The mean radius and contact density of an exciton in Haken's polaron potential, for l = 0

One particle moves in the 3D continuum with H = −½∇² + V, where V = −1/r − exp(−r)/(2r) − exp(−2r)/(2r). Its lowest state with angular momentum l = 0 is ψ, with energy E₀. Enclose the mean radius ⟨r⟩ and the contact density 2π|ψ(0)|², using trial functions that are exp(−κr) times a polynomial of n terms. Bounds are rounded outwards. Widths are taken from the printed bounds; other table entries, intermediate steps and diagnostics use unrounded values.

The bound τ is rounded up, except where it multiplies another number. The table's energies E and the margin after “within” are rounded up too.

The exponentials are at most 1, so V ≥ −2/r, and the second l = 0 level is at least that Coulomb problem's, β = −1/2.

Take the radial trial function φ = g = exp(−2r). Averages over the density g²r² are [rᵏ exp(−μr)] = 32(k + 2)!/(4 + μ)^(k + 3). Hφ = hg, with h = 1/r − 2 − exp(−r)/(2r) − exp(−2r)/(2r). So E = [h] = 2 − 2 − 16/25 − 4/9 = −244/225 ≈ −1.0844, and [h²] = 1927/1575 ≈ 1.22349, which before rounding leaves the variance σ² ≈ 0.047472. By Temple and Eckart, φ's angle to ψ has tan θ ≤ τ = σ/(β − E) = 0.21788/0.58444 ≈ 0.37281.

A small angle alone does not bound an unbounded A. But expanding ⟨ψ|A|φ⟩ about either state shows that their means differ by at most τ(Δ + Δ_ψ), where Δ and Δ_ψ are the standard deviations of A in φ and ψ. For A = r, φ has ⟨A⟩ = 3/4 = 0.75 and ⟨A²⟩ = 3/4, so Δ = 0.4330. The gap limits ψ's spread: Aψ's excited part has the energy ½⟨A′²⟩, so Δ_ψ² ≤ ⟨A′²⟩/(2(β − E)) ≤ 0.9250². So ⟨A⟩ ≤ 0.7500 + 0.3728×(0.4330 + 0.9250) ≈ 1.257. From below, A ≥ 0 is enough (Weinhold): ⟨A⟩ ≥ ⟨ψ|A|φ⟩²/0.7500 ≥ (0.7500 − 0.3728×0.4330)²/(0.7500(1 + τ²)) ≈ 0.4055.

Schwinger's identity gives 2π|ψ(0)|² = ⟨V′⟩, so take A = V′ = 1/r² + (1/(2r²) + 1/(2r)) exp(−r) + (1/(2r²) + 1/r) exp(−2r), which lies between 0 and 2/r² ≤ 16T by Hardy's inequality. For l = 0, the kinetic energy T obeys T/2 − 2/r ≥ −4, so T ≤ 2(H + 4). The error δ = φ − ψ cos θ has ‖δ‖² ≤ τ²/(1 + τ²) = 0.1221 and, by Temple, ⟨δ|H − E₀|δ⟩ = E − E₀ ≤ σ²/(β − E) = 0.08123. So ⟨δ|T|δ⟩ ≤ 2(0.0812 + 0.122×2.916) ≈ 0.874. In φ, ⟨A⟩ = 3464/225 ≈ 15.40, and since √⟨A⟩ is a norm, cos θ √⟨A⟩ in ψ is within 3.74 of 3.924. That gives [0.0, 66.9] for 2π|ψ(0)|².

Each row takes the round κ with the least τ, in a range set by a numerical estimate of ⟨r⟩, with round coefficients up to n = 2 and Ritz vectors beyond, all evaluated in exact rationals. The times leave out the search:
n | κ | ms | E | σ | τ | ⟨r⟩ in φ | in ψ | ⟨V′⟩ in φ | in ψ
1 | 2 | 0.7 | −1.08444 | 0.218 | 0.373 | 0.7500 | [0.40, 1.26] | 15.40 | [0.0, 66.9]
2 | 2 | 1 | −1.09723 | 0.167 | 0.280 | 0.7856 | [0.51, 1.17] | 13.94 | [0.7, 47.1]
3 | 2 | 3 | −1.10611 | 0.0284 | 0.0469 | 0.8598 | [0.810, 0.927] | 12.64 | [9.3, 16.5]
4 | no smaller τ found | – | – | – | – | – | – | – | –
6 | 9/4 | 10 | −1.10612 | 0.00357 | 0.00590 | 0.8602 | [0.854, 0.869] | 12.65 | [12.21, 13.10]
8 | 9/4 | 16 | −1.10612 | 0.000395 | 0.000653 | 0.8602 | [0.8595, 0.8612] | 12.651 | [12.602, 12.701]
12 | 5/2 | 36 | −1.10612 | 7.85×10⁻⁶ | 1.30×10⁻⁵ | 0.860202 | [0.860188, 0.860221] | 12.6514 | [12.6504, 12.6524]

The last intervals are 0.0038% and 0.016% of their middles wide. Finite differences (uncertified) give ⟨r⟩ = 0.8602 and 2π|ψ(0)|² = 12.65, and the rest of the spectrum from −0.17, so β keeps 65% of the gap. The worked φ's true tan θ is 0.12, against 0.38. For ⟨r⟩, the true Δ_ψ is 0.518, against the last row's bound of 0.909. The worked φ's own value at the origin would give 16.00, and its ⟨V′⟩ is 15.40.